Closed walks for free fermions on a graph of six sites and nine bonds

Each site has one fermion mode, and the number of particles is free. Enclose the lowest eigenvalue E₀ of
  (a) H = (−c₁†c₂ − c₁†c₃ + c₂†c₃ − c₂†c₄ + c₃†c₄ − c₃†c₅ + c₃†c₆ − c₄†c₆ − c₅†c₆ + h.c.)
  (b) H = (−c₁†c₂ − c₁†c₃ − c₂†c₃ − c₂†c₄ − c₃†c₄ − c₃†c₅ − c₃†c₆ − c₄†c₆ − c₅†c₆ + h.c.) + c₁†c₁ + c₂†c₂ + c₃†c₃ + c₄†c₄ + c₅†c₅ + c₆†c₆
  (c) H = (−c₁†c₂ − c₁†c₃ − c₂†c₃ − c₂†c₄ + c₃†c₄ − c₃†c₅ − c₃†c₆ − c₄†c₆ − c₅†c₆ + h.c.) + c₁†c₁ + c₂†c₂ + c₅†c₅ + c₆†c₆

Bounds, including intermediate ones, are rounded outwards (lower ones down, upper ones up). Percentages come from the rounded numbers as printed.

(a) Let T be the one-particle matrix. Filling its negative levels gives E₀ = (tr T − S)/2, with S = tr |T|. S is bounded through the traces of powers of T, which are sums over closed walks. Here tr T = 0. Applied to each site's unit vector, T, T² and T³ give
  site 1 (and 5, in another order): (0, −1, −1, 0, 0, 0), (2, −1, −1, 0, 1, −1), (2, −3, −5, 1, 2, −2)
  site 2 (and 6): (−1, 0, 1, −1, 0, 0), (−1, 3, 0, 1, −1, 2), (−3, 0, 8, −5, −2, 0)
  site 3: (−1, 1, 0, 1, −1, 1), (−1, 0, 5, −2, −1, 0), (−5, 8, 0, 5, −5, 8)
  site 4: (0, −1, 1, 0, 0, −1), (0, 1, −2, 3, 0, 1), (1, −5, 5, −4, 1, −5)
Their squared norms add up to tr T² = 2·2 + 2·3 + 5 + 3 = 18, tr T⁴ = 2·8 + 2·16 + 31 + 15 = 94 and tr T⁶ = 2·47 + 2·102 + 203 + 93 = 594. By Hölder's inequality, √((tr T²)³/tr T⁴) ≤ S ≤ √(n tr T²) for n sites. That is √(18³/94) ≤ S ≤ √(6·18), or 7.8767 ≤ S ≤ 10.3924.

By the rows' sums of absolute values, every level has a size x between 0 and 5. Sum over the levels a polynomial that is nonnegative there, and whose only odd power is x:
  (2x − 3)²(5 − x)(x + 8) = −4x⁴ + 187x² − 507x + 360, so S ≤ (−4·94 + 187·18 + 360·6)/507 = 5150/507 ≤ 10.1578
  (2x² − 8x + 7)²(2x² + 16x + 39) = 8x⁶ − 172x⁴ + 1894x² − 3584x + 1911, so S ≤ (8·594 − 172·94 + 1894·18 + 1911·6)/3584 ≤ 9.5263
  x(x − 2)²(5 − x)(9x² + 81x + 196) = −9x⁶ + 317x⁴ − 3084x² + 3920x, so S ≥ (9·594 − 317·94 + 3084·18)/3920 = 1553/196 ≥ 7.9234
Finally, E₀ = −S/2.

Hence −4.7632 ≤ E₀ ≤ −3.9617, a gap of 20% of the upper bound's depth below the spectrum's mean (at 0). Numerically (uncertified) E₀ ≈ −4.7417, so the upper bound has 97% of the slack.

(b) Here tr T = 6. Applied to each site's unit vector, T, T² and T³ give
  site 1 (and 5): (1, −1, −1, 0, 0, 0), (3, −1, −1, 2, 1, 1), (5, −5, −7, 3, 1, −1)
  site 2 (and 6): (−1, 1, −1, −1, 0, 0), (−1, 4, 0, −1, 1, 2), (−5, 6, −5, −7, −1, 2)
  site 3: (−1, −1, 1, −1, −1, −1), (−1, 0, 6, 0, −1, 0), (−7, −5, 8, −6, −7, −5)
  site 4: (0, −1, −1, 1, 0, −1), (2, −1, 0, 4, 2, −1), (3, −7, −6, 6, 3, −7)
So tr T² = 2·3 + 2·4 + 6 + 4 = 24, tr T⁴ = 2·17 + 2·23 + 38 + 26 = 144 and tr T⁶ = 2·110 + 2·140 + 248 + 188 = 936. By Hölder's inequality, √(24³/144) ≤ S ≤ √(6·24), or 9.7979 ≤ S ≤ 12.

Now x ≤ 6:
  (x − 2)²(6 − x)(x + 10) = −x⁴ + 72x² − 256x + 240, so S ≤ (−144 + 72·24 + 240·6)/256 = 189/16 = 11.8125
  (x² − 4x + 3)²(x² + 8x + 19) = x⁶ − 23x⁴ + 235x² − 384x + 171, so S ≤ (936 − 23·144 + 235·24 + 171·6)/384 = 715/64 ≤ 11.1719
Finally, E₀ = (6 − S)/2.

Hence −2.5860 ≤ E₀ ≤ −1.8989, a gap of 14% of the upper bound's depth below the spectrum's mean (at 3). Numerically E₀ ≈ −2.2227, so the lower bound has 53% of the slack.

(c) Here tr T = 4. Applied to each site's unit vector, T, T² and T³ give
  site 1 (and 5): (1, −1, −1, 0, 0, 0), (3, −1, 0, 0, 1, 1), (4, −4, −4, 0, 0, 0)
  site 2 (and 6): (−1, 1, −1, −1, 0, 0), (−1, 4, −1, −2, 1, 2), (−4, 8, −8, −7, 0, 4)
  site 3: (−1, −1, 0, 1, −1, −1), (0, −1, 5, 2, 0, −1), (−4, −8, 4, 7, −4, −8)
  site 4: (0, −1, 1, 0, 0, −1), (0, −2, 2, 3, 0, −2), (0, −7, 7, 6, 0, −7)
So tr T² = 2·3 + 2·4 + 5 + 3 = 22, tr T⁴ = 2·12 + 2·27 + 31 + 21 = 130 and tr T⁶ = 2·48 + 2·209 + 225 + 183 = 922. By Hölder's inequality, √(22³/130) ≤ S ≤ √(6·22), or 9.0502 ≤ S ≤ 11.4892.

Now x ≤ 5:
  (x − 2)²(5 − x)(x + 9) = −x⁴ + 57x² − 196x + 180, so S ≤ (−130 + 57·22 + 180·6)/196 = 551/49 ≤ 11.2449
  (x² − 4x + 3)²(x² + 8x + 19) = x⁶ − 23x⁴ + 235x² − 384x + 171, so S ≤ (922 − 23·130 + 235·22 + 171·6)/384 = 43/4 = 10.75
  x(2x − 5)²(5 − x)(8x² + 80x + 225) = −32x⁶ + 1300x⁴ − 18125x² + 28125x, so S ≥ (32·922 − 1300·130 + 18125·22)/28125 ≥ 9.2179
Finally, E₀ = (4 − S)/2.

Hence −3.375 ≤ E₀ ≤ −2.6089, a gap of 17% of the upper bound's depth below the spectrum's mean (at 2). Numerically E₀ ≈ −3.0000, so the upper bound has 51% of the slack.